A particle in a floor plan of 14 rectangles

A B C D · ·
· E F G H ·
I J K L M N

The columns are 1, 2, 1, 2, 1 and 1 wide, and the rows, from the top, 1, 4 and 2 high. Bound the lowest eigenvalue λ of the continuum −∇² in the lettered region, with ψ = 0 on its walls. Is the five-point finite-difference eigenvalue a bound here?

Bounds are rounded outwards (lower ones down, upper ones up). Gaps and percentages come from the printed bounds.

Enlarging the region lowers λ, so the enclosing 8×7 box gives λ ≥ π²(1/64 + 1/49) ≥ 0.3556. Rounding it into a disc of the same area 46 also lowers it (Faber–Krahn), so λ ≥ 2.4048²π/46 ≥ 0.3949. Along a wall-to-wall chord of length ℓ, the kinetic energy is at least π²/ℓ² per unit probability. Summed over the axis-parallel chords through a point, 1/ℓ² is 1/64 + 1/49 = 113/3136 in J, K and L; 1/64 + 1/36 = 25/576 in M; 1/49 + 1/36 = 85/1764 in B, C, D, E, F and G; 1/36 + 1/36 = 1/18 in H; 1/64 + 1/4 = 17/64 in I and N; 1/36 + 1 = 37/36 in A. So λ ≥ 113π²/3136 ≥ 0.3556.

The inscribed 6×6 rectangle EFGHJKLM gives λ ≤ π²/18 ≤ 0.5484. A better trial state mixes the normalized ground states of two rectangles, each extended by zero: u₁ on EFGHJKLM (6×6, level 0.5484) and u₂ on BCDEFGJKL (5×7, level 0.5963). Where they overlap, (∫uᵢuⱼ, ∫∇uᵢ·∇uⱼ) is (0.916, 0.436) for u₁u₂. These are rounded to the safe side, and ψ = 5u₁ + 3u₂ has ∫ψ² ≥ 61.48 and ∫|∇ψ|² ≤ 32.1567, so λ ≤ 0.5231.

Hersch's method gives each shared edge its own number p, and adds p∫ψ² over that edge to the energy on one side and −p∫ψ² on the other, which changes nothing in total. Each rectangle then separates into intervals with these Robin coefficients at their ends (∞ at walls), and λ is at least the lowest rectangle's level. The table gives each interval's two coefficients and its ground state, with rounded constants and coordinates measured within the rectangle, and adds up the exact levels, each rounded down.

rectangle | x ends: ground state | y ends: ground state | level ≥
A | (∞, −3.079): sinh(3.07x) | (∞, ∞): sin(πy) | −9.3982 + 9.8696 = 0.4714
B | (3.079, −0.34): sin(0.335x + 0.11) | (−0.878, ∞): sin(0.598(1−y)) | 0.1119 + 0.3571 = 0.4690
C | (0.34, −0.044): cos(0.505x − 0.59) | (−0.927, ∞): sin(0.465(1−y)) | 0.2554 + 0.2158 = 0.4712
D | (0.044, ∞): sin(0.812(2−x)) | (−1.063, ∞): sinh(0.437(1−y)) | 0.6600 − 0.1914 = 0.4686
E | (∞, −0.286): sin(0.543x) | (0.25, 0.878): sin(0.417(4−y) + 0.44) | 0.2948 + 0.1738 = 0.4686
F | (0.286, 0.01): cos(0.521x − 0.50) | (0.338, 0.927): sin(0.444(4−y) + 0.45) | 0.2715 + 0.1969 = 0.4684
G | (−0.01, 0.914): sin(0.518(2−x) + 0.52) | (0.317, 1.063): sin(0.447(4−y) + 0.40) | 0.2682 + 0.2000 = 0.4682
H | (−0.914, ∞): sin(0.504(1−x)) | (0.14, ∞): sin(0.466(4−y)) | 0.2536 + 0.2168 = 0.4704
I | (∞, −1.591): sinh(1.41x) | (∞, ∞): sin(πy/2) | −1.9967 + 2.4674 = 0.4707
J | (1.591, −0.262): sin(0.359x + 0.22) | (∞, −0.25): sin(0.583y) | 0.1291 + 0.3396 = 0.4687
K | (0.262, 0): cos(0.491(1−x)) | (∞, −0.338): sin(0.477y) | 0.2406 + 0.2278 = 0.4684
L | (0, 0.614): cos(0.463x) | (∞, −0.317): sin(0.505y) | 0.2139 + 0.2552 = 0.4691
M | (−0.614, 1.591): sin(0.00975(1−x) + 0.0061) | (∞, −0.14): sin(0.685y) | 0.00009 + 0.4685 = 0.46859
N | (−1.591, ∞): sinh(1.41(1−x)) | (∞, ∞): sin(πy/2) | −1.9967 + 2.4674 = 0.4707

Hence λ ≥ 0.4682, set by G. Subdividing tightens this. Each row below uses the optimal p on its grid for the lower bound, and Rayleigh–Ritz with piecewise biquadratic functions for the upper one. Graded parts grow as 1:3:5:… from both ends.

parts per side | numbers p | functions | lower | upper | gap/upper | time
1 | 18 | 37 | 0.4685 | 0.4805 | 2.5% | 8 ms
2 equal | 92 | 185 | 0.4717 | 0.4780 | 1.3% | 20 ms
4 equal | 408 | 817 | 0.4740 | 0.4772 | 0.67% | 40 ms
8 equal | 1712 | 3425 | 0.4754 | 0.4770 | 0.34% | 0.1 s
8 graded | 1712 | 3425 | 0.47611 | 0.47676 | 0.14% | 0.2 s
16 graded | 7008 | 14017 | 0.47654 | 0.47673 | 0.040% | 0.9 s

The certificate's 0.4682 closes 90% of the gap between Faber–Krahn's 0.3949 and the upper bound 0.47673.

On a box, the five-point Laplacian always underestimates λ. On this region it gives, in floating point:

spacing | inner points | eigenvalue | verdict
1/2 | 153 | 0.47790 | too high
1/3 | 367 | 0.47779 | too high
1/4 | 673 | 0.47759 | too high
1/6 | 1561 | 0.47732 | too high
1/8 | 2817 | 0.47717 | too high
1/12 | 6433 | 0.47700 | too high
1/16 | 11521 | 0.47692 | too high

So it is not a lower bound here.